Conditions for an energy difference from 2-RDM bounds: one C=C bond and one C–H σ bond of methylenecyclobutane with its C1–C2 bond stretched to 1.75 Å

Methylenecyclobutane (C₅H₈, SMILES C=C1CCC1, with its heavy atoms numbered from the left), with its C1–C2 bond stretched from 1.32 to 1.75 Å. Bond lengths in Å: C1–H7 1.08. We keep 6 electrons in 6 atom-centred combinations of RHF/6-31G* orbitals, and freeze the other 32. They are 1 = sp(C1→H7), 2 = s(H7), 3 = sp(C1→C2), 4 = sp(C2→C1), 5 = p(C1), 6 = p(C2).

H = Σ h_pq E_pq + ½ Σ (pq|rs)(E_pq E_rs − δ_qr E_ps), where E_pq = a_p†a_q + b_p†b_q, and a and b annihilate up and down electrons. Our bounds are for this finite model, defined by these rounded integrals, with h_pq = h_qp, (pq|rs) = (qp|rs) = (rs|pq) and all others zero. Repulsion integrals under 3 were replaced by their mean field. All energies are in millihartree.
h11 = −2676, h22 = −2008, h33 = −2664, h44 = −2328, h55 = −2363, h66 = −1906, h12 = −421, h13 = −143, h14 = −26, h23 = −36, h24 = −33, h34 = −306, h56 = −41
(11|11) = 817, (11|22) = 505, (11|33) = 607, (11|44) = 330, (11|55) = 576, (11|66) = 265, (22|22) = 817, (22|33) = 358, (22|44) = 234, (22|55) = 364, (22|66) = 200, (33|33) = 740, (33|44) = 447, (33|55) = 552, (33|66) = 338, (44|44) = 781, (44|55) = 337, (44|66) = 587, (55|55) = 551, (55|66) = 279, (66|66) = 589
(12|12) = 14, (13|13) = 56, (14|14) = 4, (15|15) = 65, (23|23) = 9, (25|25) = 5, (34|34) = 12, (35|35) = 56, (36|36) = 3, (46|46) = 69, (56|56) = 5
(11|12) = 8, (11|13) = 14, (11|14) = 16, (11|24) = −3, (11|34) = −18, (11|56) = −20, (22|12) = 21, (22|13) = 6, (22|14) = 11, (22|23) = −33, (22|24) = −6, (22|34) = −7, (22|56) = −6, (33|12) = −19, (33|13) = 22, (33|23) = 28, (33|34) = 3, (33|56) = −11, (44|12) = −7, (44|13) = 18, (44|14) = −19, (44|23) = 18, (44|24) = −4, (44|34) = 4, (44|56) = −13, (55|12) = −7, (55|13) = 6, (55|14) = 8, (55|23) = 13, (55|34) = −6, (55|56) = −13, (66|12) = −4, (66|13) = 13, (66|14) = −14, (66|23) = 12, (66|24) = −3, (66|34) = −6, (66|56) = −17
(12|13) = 3, (12|23) = −4, (13|14) = −6, (13|23) = −5, (13|34) = 4, (15|16) = −6, (15|25) = 4, (15|35) = 28, (15|45) = 3, (15|46) = 6, (16|46) = −3, (25|35) = 4, (34|56) = 5, (35|36) = 4, (35|46) = 16, (36|46) = 4, (45|46) = 3

Let Δ be the energy of the lowest triplet with 6 electrons less that of the lowest singlet with 6, which is a spin gap within these orbitals. The difference of two lower bounds only estimates Δ. A rigorous window takes each lower bound against the other state's upper bound, so its width is the sum of the two gaps. Which conditions narrow it? The variational 2-RDM (two-electron reduced density matrix) lower bound, or bootstrap, is a semidefinite program. Its unknowns are the one- and two-body moments (expectation values), and it minimizes ⟨H⟩ under conditions that the true state meets. The moments that it finds, the minimizer, need not be those of any state. They can be taken real, and averaged over spin rotations and the changes of orbitals' signs that leave H unchanged. For an open shell, averaging over rotations makes the program smaller but the bound weaker. We start with the sum rules ⟨N⟩ = 6, ⟨E_pq N⟩ = 6⟨E_pq⟩ and ⟨S²⟩ = 0 for the singlet, or ⟨N⟩ = 6, ⟨E_pq N⟩ = 6⟨E_pq⟩ and ⟨S²⟩ = 2 for the triplet, and with ⟨O†O⟩ ≥ 0 for every O that removes two electrons (the P condition), adds two (Q) or moves one (G). At each step we try further conditions, going on to larger ones, up to a limit, if none gains much. We shortlist them by their results, and from that list keep for both states the cheapest that narrows the window at least half as much as the best. Where a cost differs between the states we give the larger.

For orbital 1, say, α1 = a1†a1, β1 = b1†b1, α1′ = 1 − α1, n1 = E11, q1 = n1 − 1, S1 is its spin, and s1 projects on single occupation. Numbers are computed in floating point unless they are called proved. Proved bounds are rounded outwards. Unproved energies and gains can be off by 1 in their last digit, as we round them so that they add up. Working uses the printed numbers, an expectation value given without working uses the unrounded moments, and a 0 may be a small number rounded.

The upper bounds come from trial states. Their main configurations are given as the number of electrons in each orbital, with their weights rounded down.
With 6 electrons, the lowest singlet eigenvector is at −9496.633, with 111111 25.9%, 201111 11.9%, 112011 8.4%, 110211 7.6%, 021111 6.8%, 111120 5.4%.
With 6 electrons, the lowest triplet eigenvector is at −9379.227, with 111111 35.8%, 201111 15.9%, 112011 11.7%, 110211 10.2%, 021111 9.7%, 200211 5.2%.
They put Δ at 117.406.

Step 1. P, Q and G leave gaps of 6.995 and 14.742. So the difference of the two lower bounds has an error of −7.747, and the window on Δ has width 21.737.

We look at the singlet. We show a few of the moments, rounded, in units of 10⁻⁴. We mostly pick ones that differ a lot from the trial state's, or that a test below depends on.
moment | meaning | trial state | minimizer
S1·S2 | spin correlation of sp(C1→H7) and s(H7) | −4311 | −4387
S1·S5 | spin correlation of sp(C1→H7) and p(C1) | 204 | 325
S1·S6 | spin correlation of sp(C1→H7) and p(C2) | −217 | −338
S2·S5 | spin correlation of s(H7) and p(C1) | −215 | −337
S2·S6 | spin correlation of s(H7) and p(C2) | 200 | 304
E31 | an electron from sp(C1→H7) to sp(C1→C2) | 253 | 249
E31² | a pair from sp(C1→H7) to sp(C1→C2) | −58 | −138
Against the trial state, the minimizer changes the terms of H that move no electrons by −12.72. Among the others, it saves most on moving an electron from sp(C1→H7) to sp(C1→C2) (−1.03), then a pair from sp(C1→H7) to sp(C1→C2) (−0.45), then two electrons from sp(C1→C2) and p(C1) to sp(C2→C1) and p(C2) (−0.33).

To find the numbered tests, we scan thousands of simple inequalities at the minimizer, and pick a few that it breaks, favouring short ones with a large estimated gain.

Erdahl's T2 condition is ⟨O†O + OO†⟩ ≥ 0 for any sum O of products of a creator followed by two annihilators. The three-body terms cancel.
(1) This tests the amplitude for moving two electrons from s(H7) and p(C1) to sp(C1→H7) and p(C2) with the T2 operators u = b1†a1a2, v = b5†a1a6 and w = b6†a2a6, writing (u,v) for ⟨u†v + vu†⟩.
(u,u) = ⟨α1β1′α2 + α1′β1α2′⟩ = ⟨½ s1 + ⅔ S1·S2⟩ = ½(5854) + ⅔(−4387) ≈ 2.3
(v,v) = ⟨α1β5′α6 + α1′β5α6′⟩ = ⟨¼ − ¼ q1q5 + ¼ q1q6 − ¼ q5q6 + ⅓ S1·S5 + ⅓ S1·S6 + ⅓ S5·S6⟩ = 2500 − ¼(−39) + ¼(31) − ¼(−2588) + ⅓(325) + ⅓(−338) + ⅓(−5465) = 1338.5
(w,w) = ⟨α2α6β6′ + α2′α6′β6⟩ = ⟨½ s6 + ⅔ S2·S6⟩ = ½(7412) + ⅔(304) ≈ 3909
(u,v) = ⟨−a6†b1†b5a2⟩ = ⟨−⅙ E12E65 − ⅓ E62E15⟩ = −⅙(8555) − ⅓(−3970) = −102.5
(u,w) = ⟨a1†b6†b1a6⟩ = ⟨−⅔ S1·S6⟩ = −⅔(−338) ≈ 225
(v,w) = ⟨−a1†b6†b5a2⟩ = ⟨−⅓ E12E65 − ⅙ E62E15⟩ = −⅓(8555) − ⅙(−3970) = −2190
For O = 8u − v − w, (O,O) = 64(2.3) + 1338.5 + 3909 − 16(−102.5) − 16(225) + 2(−2190) ≈ −945, which is impossible. The trial state gives 411. Mixing in 945/1356 ≈ 70% of the trial state would repair it, so alone it can close at most that much of the gap.

We look at the triplet.
moment | meaning | trial state | minimizer
s5 | p(C1) singly occupied | 9983 | 9770
S1·S2 | spin correlation of sp(C1→H7) and s(H7) | −4323 | −4494
S4·S6 | spin correlation of sp(C2→C1) and p(C2) | 458 | 628
S5·S6 | spin correlation of p(C1) and p(C2) | 2371 | 1970
E65 | an electron from p(C1) to p(C2) | 91 | 646
Against the trial state, the minimizer changes the terms of H that move no electrons by −23.00. Among the others, it saves most on moving an electron from p(C1) to p(C2) (−11.96).

(2) An odd number of electrons in sp(C1→H7), s(H7) and p(C2) leaves a net spin. With Y = q1 + q2 − q6 and T = S1 + S2 − S6, Y + 2Tz is odd, so its square is at least 1, and averaging over rotations gives 3Y² + 4T² ≥ 3.
⟨Y²⟩ = ⟨3 − s1 − s2 − s6 + 2 q1q2 − 2 q1q6 − 2 q2q6⟩ = 30000 − 6025 − 6033 − 9771 + 2(−3965) − 2(6) − 2(−6) = 241
⟨T²⟩ = ⟨¾ s1 + ¾ s2 + ¾ s6 + 2 S1·S2 − 2 S1·S6 − 2 S2·S6⟩ = ¾(6025) + ¾(6033) + ¾(9771) + 2(−4494) − 2(145) − 2(−7) ≈ 7108
⟨3Y² + 4T² − 3⟩ = 3(241) + 4(7108) − 30000 = −845, which is impossible. The trial state gives 301. So alone it can close at most 845/1146 ≈ 74% of the gap.

(3) This tests the spins and occupations of sp(C1→C2), sp(C2→C1) and p(C2) with the T2 operators u = a6†a3a4, v = b6†a3b4 and w = b6†b3a4.
(u,u) = ⟨α3α4α6′ + α3′α4′α6⟩ = ⟨¼ + ¼ q3q4 − ¼ q3q6 − ¼ q4q6 + ⅓ S3·S4 − ⅓ S3·S6 − ⅓ S4·S6⟩ = −39, which is already impossible
(v,v) = ⟨α3β4β6′ + α3′β4′β6⟩ = ⟨¼ + ¼ q3q4 − ¼ q3q6 − ¼ q4q6 − ⅓ S3·S4 + ⅓ S3·S6 − ⅓ S4·S6⟩ = 2895
(w,w) = ⟨β3α4β6′ + β3′α4′β6⟩ = ⟨¼ + ¼ q3q4 − ¼ q3q6 − ¼ q4q6 − ⅓ S3·S4 − ⅓ S3·S6 + ⅓ S4·S6⟩ = 3614
(u,v) = ⟨a4†b6†b4a6⟩ = ⟨−⅔ S4·S6⟩ = −419
(u,w) = ⟨a3†b6†b3a6⟩ = ⟨−⅔ S3·S6⟩ = 300
(v,w) = ⟨−a3†b4†b3a4⟩ = ⟨⅔ S3·S4⟩ = −3234
For O = 5u + 3v + 2w, (O,O) = 25(−39) + 9(2895) + 4(3614) + 30(−419) + 20(300) + 12(−3234) = −5842, which is impossible. The trial state gives 557.

T1 is like T2, but for products of three annihilators. Braces limit O to some orbitals. Three sets in braces give the orbitals for each of O's three factors. Doublet or quartet limits O to that spin. We can ask that a few orbitals have a positive reduced density matrix, with only the electron numbers and spins that the other orbitals can complete. Its higher moments are new unknowns, shared with any other condition on those orbitals.
A condition's cost is its number of Lagrange multipliers: one for an equation or inequality, and r(r + 1)/2 for each spin block with r rows, which makes 2034 for P, Q and G. Its gain is the rise in the bound when we add it and solve again.
To search for good orbitals for a type of condition, we estimate the gains of many choices for one state, solve with up to three of the most promising, and list the best for that state. Other candidates may just take the orbitals of a numbered test. In all we solve with 16 conditions, and list 11.
condition | cost | singlet's gain | triplet's gain | error | width
(1) alone | 1 | 0.675 | 0.000 | −8.422 | 21.062
(2) alone | 1 | 0.000 | 0.996 | −6.751 | 20.741
(3) alone | 1 | 0.000 | 3.779 | −3.968 | 17.958
T2 on {6}†{3}{4} | 4 | 0.000 | 3.779 | −3.968 | 17.958
(1) with any coefficients | 6 | 0.698 | 0.000 | −8.445 | 21.039
T1 on {3,4,6} | 37 | 0.015 | 3.991 | −3.771 | 17.731
T2 on {5}†{1,3}{2,4} | 46 | 0.231 | 5.619 | −2.359 | 15.887
density matrix of {1,2,6} | 105 | 1.003 | 1.426 | −7.324 | 19.308
doublet T1 on {1,3}{2,4}{5,6} | 136 | 0.262 | 9.055 | +1.046 | 12.420
T1 on {1,3}{4,5}{2,4,5} | 157 | 0.766 | 6.561 | −1.952 | 14.410
T1 on {1,2,3}{1,2,4}{1,2,4} | 163 | 1.155 | 1.603 | −7.299 | 18.979
We keep T2 on {5}†{1,3}{2,4}, and the gaps become 6.764 and 9.123.

Step 2. The triplet has the larger gap.
moment | meaning | trial state | minimizer
s5 | p(C1) singly occupied | 9983 | 9832
s6 | p(C2) singly occupied | 9983 | 9846
S1·S2 | spin correlation of sp(C1→H7) and s(H7) | −4323 | −4429
S4·S6 | spin correlation of sp(C2→C1) and p(C2) | 458 | 589
E65 | an electron from p(C1) to p(C2) | 91 | 434

The negative eigenvalues of the whole T1 matrix, over spin orbitals, add up to −1560 in those units, with most weight on products of the orbitals 346 (16%), 126 (9%), 124 (7%) and 125 (6%). Those of T2 add up to −5118, led by 6†34 (5%), 4†46 (3%), 6†12 (3%) and 4†34 (2%).

(4) This tests the spins and occupations of sp(C1→C2), sp(C2→C1) and p(C2) with the T2 operators u = a6†a3a4, v = b6†a3b4 and w = b5†a4b4.
(u,u) = ⟨α3α4α6′ + α3′α4′α6⟩ = ⟨¼ + ¼ q3q4 − ¼ q3q6 − ¼ q4q6 + ⅓ S3·S4 − ⅓ S3·S6 − ⅓ S4·S6⟩ = −5, which is already impossible
(v,v) = ⟨α3β4β6′ + α3′β4′β6⟩ = ⟨¼ + ¼ q3q4 − ¼ q3q6 − ¼ q4q6 − ⅓ S3·S4 + ⅓ S3·S6 − ⅓ S4·S6⟩ = 2811
(w,w) = ⟨α4β4β5′ + α4′β4′β5⟩ = ⟨½ − ½ s4 − ½ q4q5⟩ = 1767
(u,v) = ⟨a4†b6†b4a6⟩ = ⟨−⅔ S4·S6⟩ = −393
(u,w) = ⟨−a6†b4†b5a3⟩ = ⟨−⅙ E43E65 − ⅓ E63E45⟩ = −91
(v,w) = ⟨−a4†b6†b5a3⟩ = ⟨−⅓ E43E65 − ⅙ E63E45⟩ = −82
For O = 14u + 2v + w, (O,O) = 196(−5) + 4(2811) + 1767 + 56(−393) + 28(−91) + 4(−82) = −12853, which is impossible. The trial state gives 3868. So alone it can close at most 12853/16721 ≈ 77% of the gap.

(5) An odd number of electrons in sp(C1→H7), s(H7) and p(C2) leaves a net spin. With Y = q1 + q2 + q6 and T = S1 + S2 − S6, Y + 2Tz is odd, so 3Y² + 4T² ≥ 3.
⟨Y²⟩ = ⟨3 − s1 − s2 − s6 + 2 q1q2 + 2 q1q6 + 2 q2q6⟩ = 30000 − 5957 − 5968 − 9846 + 2(−4025) + 2(4) + 2(−1) = 185
⟨T²⟩ = ⟨¾ s1 + ¾ s2 + ¾ s6 + 2 S1·S2 − 2 S1·S6 − 2 S2·S6⟩ = ¾(5957) + ¾(5968) + ¾(9846) + 2(−4429) − 2(169) − 2(−51) ≈ 7234
⟨3Y² + 4T² − 3⟩ = 3(185) + 4(7234) − 30000 = −509, which is impossible. The trial state gives 302. So alone it can close at most 509/811 ≈ 63% of the gap.

We solve with 12 conditions, and list 8.
condition | cost | singlet's gain | triplet's gain | error | width
(4) alone | 1 | 0.000 | 1.370 | −0.989 | 14.517
(5) alone | 1 | 0.000 | 0.440 | −1.919 | 15.447
T2 on {6}†{1,4}{2,3} | 46 | 0.056 | 3.188 | +0.773 | 12.643
T1 on {6}{1,3}{2,4} | 46 | 0.416 | 3.301 | +0.526 | 12.170
density matrix of {1,2,6} | 105 | 0.836 | 1.061 | −2.134 | 13.990
density matrix of {3,4,6} | 105 | 0.301 | 2.441 | −0.219 | 13.145
doublet T1 on {1,4}{1,2,4}{2,3,4} | 136 | 0.941 | 1.278 | −2.022 | 13.668
doublet T1 on {1,3}{4,6}{2,4,6} | 136 | 0.138 | 3.854 | +1.357 | 11.895
We keep T1 on {6}{1,3}{2,4}, and the gaps become 6.348 and 5.822.

Step 3. The singlet has the larger gap.
moment | meaning | trial state | minimizer
S1·S2 | spin correlation of sp(C1→H7) and s(H7) | −4311 | −4358
S1·S5 | spin correlation of sp(C1→H7) and p(C1) | 204 | 273
S2·S5 | spin correlation of s(H7) and p(C1) | −215 | −284
E31 | an electron from sp(C1→H7) to sp(C1→C2) | 253 | 337
E51² | a pair from sp(C1→H7) to p(C1) | −48 | −131

(6) This tests the amplitude for moving two electrons from s(H7) and p(C1) to sp(C1→H7) and p(C2) with the T2 operators u = b1†a1a2, v = b5†a1a6 and w = b5†a2a5.
(u,u) = ⟨α1β1′α2 + α1′β1α2′⟩ = ⟨½ s1 + ⅔ S1·S2⟩ = 3
(v,v) = ⟨α1β5′α6 + α1′β5α6′⟩ = ⟨¼ − ¼ q1q5 + ¼ q1q6 − ¼ q5q6 + ⅓ S1·S5 + ⅓ S1·S6 + ⅓ S5·S6⟩ = 1350
(w,w) = ⟨α2α5β5′ + α2′α5′β5⟩ = ⟨½ s5 + ⅔ S2·S5⟩ = 3500
(u,v) = ⟨−a6†b1†b5a2⟩ = ⟨−⅙ E12E65 − ⅓ E62E15⟩ = −87
(u,w) = ⟨a1†b5†b1a5⟩ = ⟨−⅔ S1·S5⟩ = −182
(v,w) = ⟨a1†a6†a5a2⟩ = ⟨⅙ E12E65 − ⅙ E62E15⟩ = 2104
For O = 7u − v + w, (O,O) = 49(3) + 1350 + 3500 − 14(−87) + 14(−182) − 2(2104) = −541, which is impossible. The trial state gives 362. So alone it can close at most 541/903 ≈ 60% of the gap.

We solve with 30 conditions, and list 11. From a long list like this one we also drop some at random, but never the best of all for that state.
condition | cost | singlet's gain | triplet's gain | error | width
(6) alone | 1 | 0.277 | 0.000 | +0.249 | 11.893
quartet T2 on {1,5,6}†{1,6}{2,6} | 45 | 0.323 | 0.001 | +0.204 | 11.846
density matrix of {1,2,5} | 105 | 0.619 | 0.012 | −0.081 | 11.539
density matrix of {1,2,4} | 105 | 0.175 | 0.935 | +1.286 | 11.060
T2 on {1,2,3,4}†{5,6}{5,6} | 146 | 0.613 | 0.308 | +0.221 | 11.249
T1 on {1,2,3,4} | 220 | 0.892 | 1.614 | +1.248 | 9.664
quartet T2 on {1,2,5,6} | 300 | 0.788 | 0.013 | −0.249 | 11.369
T1 on {3,5}{4,5,6}{1,4,5,6} | 396 | 1.275 | 0.899 | +0.150 | 9.996
density matrices of {1,2,3}, {1,2,5}, {1,2,6} and {3,4,5} | 420 | 1.184 | 1.017 | +0.359 | 9.969
quartet T2 on {1,2,5,6}†{1,3,5,6}{2,3,5,6} | 820 | 1.142 | 0.050 | −0.566 | 10.978
T1 on {1,3,4,5,6} | 875 | 1.850 | 1.418 | +0.094 | 8.902
We keep T1 on {1,2,3,4}, and the gaps become 5.456 and 4.208. The window is narrower, but the two errors cancel less well than before.

Step 4. The singlet has the larger gap.
moment | meaning | trial state | minimizer
S1·S5 | spin correlation of sp(C1→H7) and p(C1) | 204 | 263
S1·S6 | spin correlation of sp(C1→H7) and p(C2) | −217 | −269
S3·S4 | spin correlation of sp(C1→C2) and sp(C2→C1) | −4404 | −4476
S5·S6 | spin correlation of p(C1) and p(C2) | −5385 | −5467
E31 | an electron from sp(C1→H7) to sp(C1→C2) | 253 | 305

(7) This tests the amplitude for moving two electrons from sp(C1→C2) and sp(C2→C1) to p(C1) and p(C2) with the T2 operators u = b5†a3a4, v = b5†a5a6 and w = b1†a1a6.
(u,u) = ⟨α3α4β5′ + α3′α4′β5⟩ = ⟨¼ + ¼ q3q4 − ¼ q3q5 − ¼ q4q5 + ⅓ S3·S4 + ⅓ S3·S5 + ⅓ S4·S5⟩ = 2500 + ¼(−3930) − ¼(−815) − ¼(798) + ⅓(−4476) + ⅓(440) + ⅓(−494) = 11.75
(v,v) = ⟨α5β5′α6 + α5′β5α6′⟩ = ⟨½ s5 + ⅔ S5·S6⟩ = ½(7354) + ⅔(−5467) ≈ 32
(w,w) = ⟨α1β1′α6 + α1′β1α6′⟩ = ⟨½ s1 + ⅔ S1·S6⟩ = ½(5797) + ⅔(−269) ≈ 2719
(u,v) = ⟨a5†a6†a4a3⟩ = ⟨⅙ E53E64 − ⅙ E63E54⟩ = ⅙(202) − ⅙(329) ≈ −21.2
(u,w) = 0
(v,w) = ⟨−a1†b5†b1a5⟩ = ⟨⅔ S1·S5⟩ = ⅔(263) ≈ 175
For O = 20u + 16v − w, (O,O) = 400(11.75) + 256(32) + 2719 + 640(−21.2) − 40(0) − 32(175) = −3557, which is impossible. The trial state gives 4306.

We solve with 17 conditions, and list 8.
condition | cost | singlet's gain | triplet's gain | error | width
(7) with any coefficients | 6 | 0.097 | 0.000 | +1.151 | 9.567
quartet T2 on {1,4,5,6}†{1,4,5,6}{3,4,5,6} | 820 | 1.580 | 0.000 | −0.332 | 8.084
density matrix of {3,4,5,6} | 860 | 1.445 | 1.075 | +0.878 | 7.144
T1 on {1,3,4,5,6} | 875 | 1.600 | 1.262 | +0.910 | 6.802
doublet T1 on {4,5}{1,2,5,6}{1,2,3,4,5} | 1035 | 1.767 | 1.217 | +0.698 | 6.680
doublet T1 | 2485 | 3.582 | 2.398 | +0.064 | 3.684
T2 on {1,4,5,6}†{4,6}{1,3,4,5,6} | 2486 | 1.141 | 0.502 | +0.609 | 8.021
all of T1 | 2695 | 3.631 | 2.398 | +0.015 | 3.635
We keep doublet T1, and the gaps become 1.874 and 1.810.

In one more step we find no promising test that differs much from the earlier ones. We solve with 7 conditions, but the one that we would keep narrows the window by only 3%. We stop without it.

T2′ extends T2 by letting each of its two squares add its own single annihilators, on any of the same orbitals, to O.
For comparison, P, Q and G would leave 1.825 and 1.810 with all of T1 at a cost of 2695, or 0.409 and 0.964 with all of T2′ at a cost of 30201.

For the member of the multiplet with Sz = S, which S₊ annihilates, instead of the average over rotations, P, Q and G alone would cost 5772 and leave an energy gap of 1.437 for the triplet.

For the conditions that we kept, the Lagrange multipliers write H as a constant plus terms with nonnegative expectation values (a sum-of-squares certificate, too long to print). Rounding them and the trial states, checking in exact arithmetic and rounding the result outwards proves −9498.507 ≤ E(singlet) ≤ −9496.633 and −9381.037 ≤ E(triplet) ≤ −9379.226.
So 115.596 ≤ Δ ≤ 119.281.